H at 15 bohr from a hard wall, in an electric field of 0.0004, m = 2: a lower bound from the local energy, built term by term

An electron moves at distance r from a nucleus of charge 1 fixed at the origin. An electric field of 0.0004 is parallel to z. A hard wall confines it to z ≥ −15. E is the lowest level with angular momentum 2 about the z axis. In atomic units
  H = −∇²/2 + V, with V = z/2500 − 1/r.
A large variational calculation gives E ≈ −0.0554548 (computed). The task is to prove a lower bound without a basis set.

The configurations are |z| ≤ r with z ≥ −15. The lowest state is unique and has no nodes beyond those that its symmetry forces, so it is χ times a function of r and z, where χ = (x + iy)². As ∇²χ = 0, ∇²(χf) = χΔf, where Δf = ∇²f + 2∇χ·∇f/χ. Then
  |∇r|² = 1, |∇z|² = 1, ∇r·∇z = z/r, Δr = 6/r, Δz = 0.

The local energy of φ = χ exp(−S) is
  W = Hφ/φ = V + ΔS/2 − |∇S|²/2.
For any state ψ of this form, integration by parts gives ⟨ψ|H − W|ψ⟩ = ∫|∇ψ − ψ∇φ/φ|²/2 ≥ 0, so E ≥ inf W (Barta's inequality). Here S must be finite inside the region. It may have cusps, but no kink across a surface, which would add a delta function to W. W is concave in the coefficients of S, so optimizing them is a convex problem with one constraint for each configuration, and only a few constraints are active. Adding a multiple of f to S changes W at the rate Δf/2 − ∇S·∇f. It can raise the best bound by at most its coefficient times the sum of these rates, weighted by the active constraints' Lagrange multipliers. Limits are for ε → 0⁺. Where W diverges, the constraint is that its leading coefficient is not negative, and the rates are those of that coefficient. The rates use the printed coefficients. Multipliers and optimized values are only computed. The multipliers add up to 1, apart from those where W diverges, and negligible ones are left out. “Proved” means that W ≥ the bound, with its denominators cleared, was verified rigorously for all configurations by Bernstein subdivision. Proved bounds are rounded down, and the gaps and their percentages come from the bounds and E as printed.

Start with S = αr + βz + γ ln(15 + z), for which
  W = (3α − 1)/r − α²/2 + z/2500 − γ/(2(15 + z)²) − (β + γ/(15 + z))²/2 − αz(β + γ/(15 + z))/r.
With γ = −0.07, β = 0.018 and α = 0.3342, E ≥ −0.0586 is proved, which leaves a gap of 0.0031 to the computed E.
At the optimum, the active constraints are:
  (1) r = 1/ε + 9.4, z = −9.4 (far away, at 90° to +z): W → −α²/2 − β²/2 − 5βγ/28 − 25γ²/1568 − 25γ/1568 − 47/12500, multiplier 0.53
  (2) r = 12.4, z = −12.4 (along −z): multiplier 0.24
  (3) r = 2.5, z = 2.5 (along +z): multiplier 0.23
Constraint (1) lies on r = 1/ε − z, where
  W → −α²/2 + z/2500 − γ/(2(15 + z)²) − (β + γ/(15 + z))²/2.

Each new term comes from a scan of simple ones, with constants sized from the variational wave function. Every candidate in turn is added, with all the coefficients roughly optimized, and one is picked by how much of the gap it closes, with a penalty for a long Δf. The other candidates shown are sampled afterwards, favouring those that gain, but leaving out any that beat it or nearly tie. Pairs of the candidates shown are tried too, though some may be skipped. A pair is kept only if it looks clearly better than those tried that include the term picked and have no tiny coefficient. The search also tries dropping a term that it added earlier, or changing any constant in it. These tries are reported only when they are adopted.

Round 1. About 40 candidates are tried for a term δf, including these:
  f = z², Δf = 2. It makes ε²W → −2δ² at r = 1/ε, z = 1/ε, so δ = 0.
  f = ln(50 + r²), Δf = 14/(50 + r²) − 4r²/(50 + r²)².
  f = r²/(30 + r), Δf = 14/(30 + r) − 10r/(30 + r)² + 2r²/(30 + r)³.
  f = 1/(30 + r − z), Δf = −6/(r(30 + r − z)²) + 4/(30 + r − z)³ − 4z/(r(30 + r − z)³).
  f = z³/(30 + r)², Δf = 6z/(30 + r)² − 24z³/(r(30 + r)³) + 6z³/(30 + r)⁴.
With all the coefficients optimized again:
  f | rates at (1), (2), (3) | weighted sum | best δ | bound
  ln(50 + r²) | 0, −0.015, 0.090 | 0.017 | 0.029 | −0.0582
  r²/(30 + r) | −0.33, −0.039, 0.15 | −0.15 | −0.039 | −0.0572
  1/(30 + r − z) | 0, 0.00017, −0.0013 | −0.00026 | −14 | −0.0561
  z³/(30 + r)² | 0, 0.073, −0.00091 | 0.017 | 0.038 | −0.0580
Keep 1/(30 + r − z), so that S = αr + βz + γ ln(15 + z) + δ/(30 + r − z).
With δ = −14, γ = −0.04, β = 0.0245 and α = 0.324, E ≥ −0.0561 is proved, which leaves a gap of 0.00065.
At the optimum, the active constraints are:
  (1) r = 8, z = 0.9 (at 84° to +z): multiplier 0.8
  (2) r = 21, z = −11 (at 122° to +z): multiplier 0.14
  (3) r = 12, z = −12 (along −z): multiplier 0.06
Constraint (3) lies on r = −z, where
  W = (1 − 3α)/z + z/2500 − γ/(2(15 + z)²) + 3δ/(4z(15 − z)²) + δ/(2(15 − z)³) − (α − β − γ/(15 + z) − 0.5δ/(15 − z)²)²/2.

Round 2. About 40 candidates are tried for a term ηf, including these:
  f = r², Δf = 14. It makes ε²W → −2η² at r = 1/ε, z = 0, so η = 0.
  f = rz, Δf = 8z/r. It makes ε²W → −η²/2 at r = 1/ε, z = 0, so η = 0.
  f = z³/(30 + r)².
  f = r²/(10 + r), Δf = 14/(10 + r) − 10r/(10 + r)² + 2r²/(10 + r)³.
With all the coefficients optimized again:
  f | rates at (1), (2), (3) | weighted sum | best η | bound
  z³/(30 + r)² | 0.0018, 0.0084, 0.065 | 0.0065 | 0.026 | −0.05593
  r²/(10 + r) | 0.044, −0.16, −0.048 | 0.0099 | 0.011 | −0.05599
Keep z³/(30 + r)², so that S = αr + βz + γ ln(15 + z) + δ/(30 + r − z) + ηz³/(30 + r)².
With η = 0.026, δ = −14, γ = −0.08, β = 0.0267 and α = 0.324, E ≥ −0.05595 is proved, which leaves a gap of 0.00050.
At the optimum, the active constraints are:
  (1) r = 8, z = 0.34 (at 88° to +z): multiplier 0.76
  (2) r = 17.3, z = −10.2 (at 126° to +z): multiplier 0.18
  (3) r = 12, z = 12 (along +z): multiplier 0.05
  (4) r = 12, z = −12 (along −z): multiplier 0.01
Constraint (3) lies on r = z, where
  W = (900α − δ − 300)/(300z) + z/2500 − γ/(2(15 + z)²) + 3ηz/(30 + z)² − 12ηz²/(30 + z)³ + 3ηz³/(30 + z)⁴ − (α + β + γ/(15 + z) + 3ηz²/(30 + z)² − 2ηz³/(30 + z)³)²/2.

Round 3. About 40 candidates are tried for a term ζf, including these:
  f = rz. It makes ε²W → −ζ²/2 at r = 1/ε, z = 0, so ζ = 0.
  f = z². It makes ε²W → −2ζ² at r = 1/ε, z = 1/ε, so ζ = 0.
  f = 1/(30 + r + z), Δf = −6/(r(30 + r + z)²) + 4/(30 + r + z)³ + 4z/(r(30 + r + z)³).
  f = z/(10 + r), Δf = 2z/(10 + r)³ − 8z/(r(10 + r)²).
  f = ln(300 + r²), Δf = 14/(300 + r²) − 4r²/(300 + r²)².
With all the coefficients optimized again:
  f | rates at (1), (2), (3), (4) | weighted sum | best ζ | bound
  1/(30 + r + z) | 0.000027, −0.0000091, 0.00018, −0.00028 | 0.000025 | 3.2 | −0.05587
  z/(10 + r) | −0.0015, 0.0050, −0.014, 0.014 | −0.0008 | −0.088 | −0.05587
  ln(300 + r²) | 0.0036, −0.0086, −0.0048, −0.0034 | 0.00091 | 0.12 | −0.05582
Keep ln(300 + r²), so that S = αr + βz + γ ln(15 + z) + δ/(30 + r − z) + ηz³/(30 + r)² + ζ ln(300 + r²).
With ζ = 0.13, η = 0.025, δ = −17, γ = −0.089, β = 0.02966 and α = 0.316, E ≥ −0.05584 is proved, which leaves a gap of 0.00039.

So far, S = 0.316r + 0.02966z − 0.089 ln(15 + z) − 17/(30 + r − z) + 0.025z³/(30 + r)² + 0.13 ln(300 + r²)
gives E ≥ −0.05584. The gap is 12% of the first one. Optimized, all the terms give −0.05582, and leaving out one that was added earlier would give:
  without 1/(30 + r − z): −0.0578
  without z³/(30 + r)²: −0.05594

The search went further. Those steps are left out, as each gained little or was not proved, but they did lead to a better bound. The best one proved is E ≥ −0.05574, which leaves a gap of 0.00029, and comes from
  S = 0.32702r + 0.0274z − 0.028 ln(15 + z) − 6/(30 + r − z) + 0.007z³/(30 + r)² + 0.13 ln(300 + r²) − 3.5z/(300 + r²) − 0.01r²/(30 + r).